Two spinless fermions in a box with a barrier, in one dimension

Two spinless fermions (ħ = m = 1) move in the continuum between hard walls at x = ±5, in the potential v(x) = 4χ[0.75, 1.25], where χ is 1 on its interval and 0 elsewhere. They have the Rydberg-dressed repulsion w(r) = 0.5/[1 + r⁶]. E is the lowest level, and E′ the second level.

Bounds, including those on one-particle levels, are rounded outwards (lower ones down, upper ones up). Tabulated gaps come from the printed numbers.

The lowest one-particle levels are:
orbital | free wavenumber | energy to first order in v | certified at least
1 | (1/10)π | 0.04935 + 0.36114 | 0.13012
2 | (1/5)π | 0.19739 + 0.13921 | 0.28706
3 | (3/10)π | 0.44413 + 0.14046 | 0.52533
4 | (2/5)π | 0.78957 + 0.35137 | 1.08319
Dropping w gives E ≥ 0.13012 + 0.28706 = 0.41718.

A preliminary trial state gives E ≤ 0.42. Bazley's inequality w ≥ P[P(w + c)⁻¹P]⁻¹P − c holds for any projection P and shift c > 0. If P keeps the orbital products with energy under the cutoff 0.42 + c, all others stay at or above 0.42, and a finite matrix gives the bound. For the orbitals (1,2) alone, ⟨w⟩ ≈ 0.0080 − 0.0064 ≈ 0.0016 would become 1/3.321 − 0.3 ≈ 0.0011 at c = 0.3. The cutoff 0.72 keeps (1,2) and (1,3), where 1/(w + 0.3) ≈ [[3.321, −0.026], [−0.026, 3.071]]. From unrounded entries and orbital energies, H becomes [[0.4183, 0.0026], [0.0026, 0.6811]], which gives 0.418. The best trial state's main configurations in the first eight orbitals have these uncertified weights.
orbitals | energy | in that matrix's lowest state | in the best trial state
(1,2) | 0.13012 + 0.28706 = 0.41718 | 0.9999 | 0.9997
all others | – | 0.0001 | 0.0003

Rayleigh–Ritz gives upper bounds, and gaps are relative to w's effect, 0.00148.
c | cutoff | states | lower | upper | gap | time
0.3 | 0.72 | 2 | 0.41826 | 0.41877 | 34% | 50 ms
1 | 1.42 | 6 | 0.41850 | 0.41874 | 16% | 50 ms
3 | 3.42 | 18 | 0.418601 | 0.418682 | 5.5% | 40 ms
10 | 10.42 | 67 | 0.418618 | 0.418663 | 3.0% | 60 ms
30 | 30.42 | 217 | 0.418618 | 0.418662 | 3.0% | 0.14 s
So 0.418618 ≤ E ≤ 0.418662. Even without w, the enclosures of the orbital energies would leave a gap of 4.4×10⁻⁵. The trial state has ⟨w⟩ ≈ 0.00129 and largest natural occupations 1.000, 1.000, under 0.001, under 0.001.

The same method encloses the other states.
state | bound without w | main orbitals and weight | lower | upper | minus E
second level | 0.65545 | (1,3), over 99% | 0.693013 | 0.693068 | [0.274351, 0.274450]
third level | 0.81239 | (2,3), over 99% | 0.816613 | 0.816675 | [0.397951, 0.398057]

Other repulsions give:
w | E | E′ − E
0.05/[1 + r⁶] | [0.41734, 0.41739] | [0.24220, 0.24230]
0.125/[1 + r⁶] | [0.41757, 0.41762] | [0.24800, 0.24811]
0.25/[1 + r⁶] | [0.41794, 0.41799] | [0.25726, 0.25737]
0.75/[1 + r⁶] | [0.41923, 0.41928] | [0.28971, 0.28983]